A stack of three layers of electrons

Fermions with the Coulomb interaction fill parallel planes, each with density 1/(πr_s²) and a neutralizing background in that plane, with no tunnelling. In Hartree units, we bound the ground-state energy per particle, ε, for d = 8, 30 and 40.

Layer | Height z | Charge | r_s | Flavours | Principal masses
1 | 0 | −1 | 15 | 1 | 5
2 | d | −1 | 30 | 2 | 2
3 | 2d | −1 | 30 | 1 | 1, 4

Bounds on ε are rounded outwards (lower ones down, upper ones up). Gaps and the trial's gain come from the printed numbers.

A layer with ν flavours has kinetic energy at least t = 1/(ν m r_s²), and its Fermi sea has the exchange energy −8/(3π√ν r_s), with m the masses' geometric mean and exchange reduced by the ellipse. From above, each layer is independently a sea, a polarized sea or a crystal (a polarized determinant of Gaussians on a triangular lattice). Let x be its share of the particles.

Layer | Share x | t | Exchange | Best state | Kinetic | Potential
1 | 4/6 | 0.00088889 | −0.0566 | crystal | 0.00339 | −0.07004
2 | 1/6 | 0.00027778 | −0.0200 | crystal | 0.00212 | −0.03502
3 | 1/6 | 0.00055556 | −0.0275 | crystal | 0.00228 | −0.03470
So Σxt = 0.000731 and ε ≤ −0.0553.

From below (Onsager, Lieb–Narnhofer), smear each charge of layer i, and its background, over a ball of radius Rᵢ, and let zᵢⱼ be the layers' distances. By Newton's theorem that can only lower repulsion. The smeared energy is positive, once the self-energies 3x/(5R) are added. A sheet's potential is −2πn|z|, so unsmearing the backgrounds costs xᵢ⟨|zᵢⱼ + h − h′| − zᵢⱼ⟩/r_s,j² for each ordered pair of layers, h and h′ being heights in their balls. Within a layer that's 18xR/(35r_s²). For hollow shells 3/5 and 18/35 become 1/2 and 2/3.

d = 8 | 1 | 2 | 3
R | 14.5 | 15.1 | 18.3
R/r_s | 0.97 | 0.50 | 0.61
self-energy | 0.027586 | 0.006623 | 0.005464
own background | 0.022095 | 0.001438 | 0.001743
The overlap 1–2 (14.5 + 15.1 > 8) costs 0.003073, 2–3 (15.1 + 18.3 > 8) costs 0.001046 and 1–3 (14.5 + 18.3 > 16) costs 0.000717. So ε ≥ 0.000731 − 0.039673 − 0.025276 − 0.004836, which certifies −0.0691.

d = 30 | 1 | 2 | 3
R | 16.1 | 26.7 | 29.2
R/r_s | 1.1 | 0.89 | 0.97
self-energy | 0.024845 | 0.003745 | 0.003425
own background | 0.024533 | 0.002543 | 0.002781
The overlap 2–3 (26.7 + 29.2 > 30) costs 0.000189 and 1–2 (16.1 + 26.7 > 30) costs 0.000082. So ε ≥ 0.000731 − 0.032015 − 0.029857 − 0.000271, which certifies −0.0615.

d = 40 | 1 | 2 | 3
R | 16.2 | 30.7 | 31
R/r_s | 1.1 | 1.0 | 1.0
self-energy | 0.024691 | 0.003257 | 0.003226
own background | 0.024686 | 0.002924 | 0.002952
The overlap 2–3 (30.7 + 31 > 40) costs 0.000057 and 1–2 (16.2 + 30.7 > 40) costs 0.000003. So ε ≥ 0.000731 − 0.031174 − 0.030562 − 0.000060, which certifies −0.0611.

ε ≥ | d = 8 | d = 30 | d = 40
equal shells | −0.0725 (R = 12.1) | −0.0660 (R = 15) | −0.0660 (R = 15)
unequal shells | −0.0722 | −0.0639 | −0.0635
unequal balls | −0.0691 | −0.0615 | −0.0611
best gap/0.0560, the trial's gain over Σxt | 25% | 11% | 10%